Shooting with a truncated series for a quadratic-plus-quartic potential in three dimensions

(a) A particle in three dimensions has H = −∇² + V with V = 4r⁴ − r²/2 (ħ²/2m = 1). E₀ is its lowest energy. Enclose E₀ with a few terms of a Taylor series.
(b) As in (a), with V = 9r⁴ − r²/2.

(a) The ground state has no node, so work among radial states. Here ∇²ψ = ψ″ + 2ψ′/r, with weight r².

Solve (H − E)Pφ = 0 by a series P = Σcₙrⁿ with c₀ = 1, and cut it off, leaving (H − E)Pφ = Rφ. If P > 0 and R ≥ 0, Barta's inequality gives E₀ ≥ E. If R ≤ 0 up to a first zero of P, then Pφ cut off there is a trial state, and E₀ ≤ E.

With E = 11/2 and φ = e^(−3r²/4), n(n + 1)cₙ = (3n − 7)cₙ₋₂ − (11/4)cₙ₋₄ + 4cₙ₋₆. So c₂ = (−1)/6 = −1/6, c₄ = (−5/6 − 11/4)/20 = −43/240 and c₆ = (−473/240 + 11/24 + 4)/42 = 199/3360. Stopping there,
  P = 199r⁶/3360 − 43r⁴/240 − r²/6 + 1 = (r² − 8/3)²(199r²/3360 + 689/5040) + 89r²/630 + 79/2835 > 0
  R = 199r¹⁰/840 − 11821r⁸/13440 + 5597r⁶/6720 = (199/840)r⁶(r² − 15/8)² + 17r⁸/1920 + r⁶/53760 ≥ 0
so E₀ ≥ 11/2 = 5.5.

With E = 6 and φ = e^(−5r²/4), n(n + 1)cₙ = (5n − 17/2)cₙ₋₂ − (27/4)cₙ₋₄ + 4cₙ₋₆. So c₂ = (3/2)/6 = 1/4 and c₄ = (23/8 − 27/4)/20 = −31/160. Stopping there,
  P(2) = 1 + 1 − 31/10 < 0
  −R = 31r⁸/40 − 1477r⁶/640 + 593r⁴/320 = (31/40)r⁴(r² − 3/2)² + 11r⁶/640 + 7r⁴/64 ≥ 0 up to r = 2
so E₀ ≤ 6.

So 5.50 ≤ E₀ ≤ 6.00, a gap of 8.7% of the zero-point energy (5.76). Numerically (uncertified) E₀ ≈ 5.744. On the same scale the lower bound misses it by 4.2%, and the upper by 4.4%.

(b) With E = 7 and φ = e^(−r²), n(n + 1)cₙ = (4n − 9)cₙ₋₂ − (9/2)cₙ₋₄ + 9cₙ₋₆. So c₂ = (−1)/6 = −1/6, c₄ = (−7/6 − 9/2)/20 = −17/60 and c₆ = (−17/4 + 3/4 + 9)/42 = 11/84. Stopping there,
  P = 11r⁶/84 − 17r⁴/60 − r²/6 + 1 = (r² − 2)²(11r²/84 + 101/420) + 19r²/70 + 4/105 > 0
  R = 33r¹⁰/28 − 879r⁸/280 + 2341r⁶/840 = (33/28)r⁶(r² − 293/220)² + 257399r⁶/369600 ≥ 0
so E₀ ≥ 7.

With E = 8 and φ = e^(−2r²), n(n + 1)cₙ = (8n − 12)cₙ₋₂ − (33/2)cₙ₋₄ + 9cₙ₋₆. So c₂ = 4/6 = 2/3, c₄ = (40/3 − 33/2)/20 = −19/120 and c₆ = (−57/10 − 11 + 9)/42 = −11/60. Stopping there,
  P(2) = 1 + 8/3 − 38/15 − 176/15 < 0
  −R = 33r¹⁰/20 − 8r⁸/5 + 221r⁶/240 = (33/20)r⁶(r² − 16/33)² + 469r⁶/880 ≥ 0 up to r = 2
so E₀ ≤ 8.

So 7.00 ≤ E₀ ≤ 8.00, a gap of 13% of the zero-point energy (7.69). Numerically (uncertified) E₀ ≈ 7.685. On the same scale the lower bound misses it by 8.9%, and the upper by 4.1%.